Local energies for hard-core bosons on a sawtooth ring of four triangles

The bonds ⟨ij⟩ are 1–2, 1–3, 1–7, 1–8, 2–3, 3–4, 3–5, 4–5, 5–6, 5–7, 6–7, 7–8. N bosons, at most one to a site, have H = Σ [V nᵢnⱼ − t(bᵢ†bⱼ + bⱼ†bᵢ)]. Enclose the lowest eigenvalue E₀ for
  (a) N = 3; t = 1; V = −1 on 1–3, 1–7, 3–5, 5–7 and 3 elsewhere
  (b) N = 3; t = 3; V = −1 on 1–3, 1–7, 3–5, 5–7 and 2 elsewhere

Bounds are rounded outwards (lower ones down, upper ones up). Percentages come from the rounded numbers as printed.

(a) No off-diagonal element is positive, so by Perron–Frobenius some ground state is nonnegative and has every symmetry. Up to the site permutations (1 3 5 7)(2 4 6 8) and (1 3)(4 8)(5 7), the amplitudes (with their weights) are ψ₁ on 11100000 (4), ψ₂ on 11010000 (8), ψ₃ on 11001000 (8), ψ₄ on 11000100 (8), ψ₅ on 11000010 (8), ψ₆ on 11000001 (4), ψ₇ on 10101000 (4), ψ₈ on 10100100 (4), ψ₉ on 10010100 (4), ψ₁₀ on 01010100 (4). The weight w counts the configurations that share an amplitude. H is symmetric for the squared norm Σ wψ², and ⟨H⟩ = Σ wψ(Hψ)/Σ wψ². On the amplitudes, H acts as
  (Hψ)₁ = 5ψ₁ − 2ψ₂ − 2ψ₃
  (Hψ)₂ = −ψ₁ + 3ψ₂ − ψ₃ − ψ₅ − ψ₆ − ψ₉ − ψ₁₀
  (Hψ)₃ = −ψ₁ − ψ₂ + 3ψ₃ − ψ₄ − 2ψ₅ − ψ₇ − ψ₈ − ψ₉
  (Hψ)₄ = −ψ₃ + ψ₄ − ψ₅ − ψ₈ − ψ₁₀
  (Hψ)₅ = −ψ₂ − 2ψ₃ − ψ₄ + 2ψ₅ − ψ₆ − ψ₇
  (Hψ)₆ = −2ψ₂ − 2ψ₅ + 6ψ₆
  (Hψ)₇ = −2ψ₃ − 2ψ₅ − 4ψ₇ − 2ψ₈
  (Hψ)₈ = −2ψ₃ − 2ψ₄ − 2ψ₇ − ψ₈ − 2ψ₉
  (Hψ)₉ = −2ψ₂ − 2ψ₃ − 2ψ₈ − 2ψ₁₀
  (Hψ)₁₀ = −2ψ₂ − 2ψ₄ − 2ψ₉
The row sums are 1, −3, −5, −3, −4, 2, −10, −9, −8, −6, so E₀ ≥ −10 (Gershgorin).

For any positive ψ, the lowest level is a weighted average of the entry-by-entry ratios Hψ/ψ, as the overlap of ψ with that nonnegative ground state shows. So the least ratio is a lower bound (Barta), while ⟨H⟩ is an upper bound. ψ = (1, 2, 3, 2, 2, 1, 6, 5, 4, 3) gives Hψ = (−5, −8, −15, −11, −13, −2, −44, −35, −26, −16), with ratios of about −5, −4, −5, −5.5, −6.5, −2, −7.33, −7, −6.5, −5.33. The least gives E₀ ≥ −22/3 ≥ −7.3334, and ⟨H⟩ = (−20 − 128 − 360 − 176 − 208 − 8 − 1056 − 700 − 416 − 192)/(4 + 32 + 72 + 32 + 32 + 4 + 144 + 100 + 64 + 36) = −408/65 ≤ −6.2769.

ψ = (2, 3, 6, 4, 5, 2, 18, 13, 8, 5) gives Hψ = (−8, −19, −40, −25, −29, −4, −120, −85, −54, −30), with ratios of about −4, −6.33, −6.67, −6.25, −5.8, −2, −6.67, −6.54, −6.75, −6. The least gives E₀ ≥ −27/4 = −6.75, and ⟨H⟩ = (−64 − 456 − 1920 − 800 − 1160 − 32 − 8640 − 4420 − 1728 − 600)/(16 + 72 + 288 + 128 + 200 + 16 + 1296 + 676 + 256 + 100) = −4955/762 ≤ −6.5026.

Hence −6.75 ≤ E₀ ≤ −6.5026, a gap of 5.5% of the trial energy's depth below the best unsymmetrized configuration (at −2). Numerically (uncertified) E₀ ≈ −6.5267, so the lower bound has 90% of the slack.

(b) Now
  (Hψ)₁ = 3ψ₁ − 6ψ₂ − 6ψ₃
  (Hψ)₂ = −3ψ₁ + 2ψ₂ − 3ψ₃ − 3ψ₅ − 3ψ₆ − 3ψ₉ − 3ψ₁₀
  (Hψ)₃ = −3ψ₁ − 3ψ₂ + 2ψ₃ − 3ψ₄ − 6ψ₅ − 3ψ₇ − 3ψ₈ − 3ψ₉
  (Hψ)₄ = −3ψ₃ − 4ψ₄ − 3ψ₅ − 3ψ₈ − 3ψ₁₀
  (Hψ)₅ = −3ψ₂ − 6ψ₃ − 3ψ₄ + ψ₅ − 3ψ₆ − 3ψ₇
  (Hψ)₆ = −6ψ₂ − 6ψ₅ + 4ψ₆
  (Hψ)₇ = −6ψ₃ − 6ψ₅ − 8ψ₇ − 6ψ₈
  (Hψ)₈ = −6ψ₃ − 6ψ₄ − 6ψ₇ − ψ₈ − 6ψ₉
  (Hψ)₉ = −6ψ₂ − 6ψ₃ − 6ψ₈ − 6ψ₁₀
  (Hψ)₁₀ = −6ψ₂ − 6ψ₄ − 6ψ₉
The row sums are −9, −16, −22, −16, −17, −8, −26, −25, −24, −18, so E₀ ≥ −26.

ψ = (2, 3, 4, 3, 3, 2, 6, 6, 5, 4) gives Hψ = (−36, −54, −85, −63, −63, −28, −126, −114, −102, −66), with ratios −18, −18, −21.25, −21, −21, −14, −21, −19, −20.4, −16.5. The least gives E₀ ≥ −85/4 = −21.25, and ⟨H⟩ = (−288 − 1296 − 2720 − 1512 − 1512 − 224 − 3024 − 2736 − 2040 − 1056)/(16 + 72 + 128 + 72 + 72 + 16 + 144 + 144 + 100 + 64) = −4102/207 ≤ −19.8164.

ψ = (6, 8, 13, 10, 10, 5, 20, 18, 15, 10) gives Hψ = (−108, −161, −265, −193, −197, −88, −406, −366, −294, −198), with ratios of about −18, −20.125, −20.38, −19.3, −19.7, −17.6, −20.3, −20.33, −19.6, −19.8. The least gives E₀ ≥ −265/13 ≥ −20.3847, and ⟨H⟩ = (−2592 − 10304 − 27560 − 15440 − 15760 − 1760 − 32480 − 26352 − 17640 − 7920)/(144 + 512 + 1352 + 800 + 800 + 100 + 1600 + 1296 + 900 + 400) = −9863/494 ≤ −19.9655.

Hence −20.3847 ≤ E₀ ≤ −19.9655, a gap of 2.3% of the trial energy's depth below the best unsymmetrized configuration (at −2). Numerically E₀ ≈ −19.9810, so the lower bound has 96% of the slack.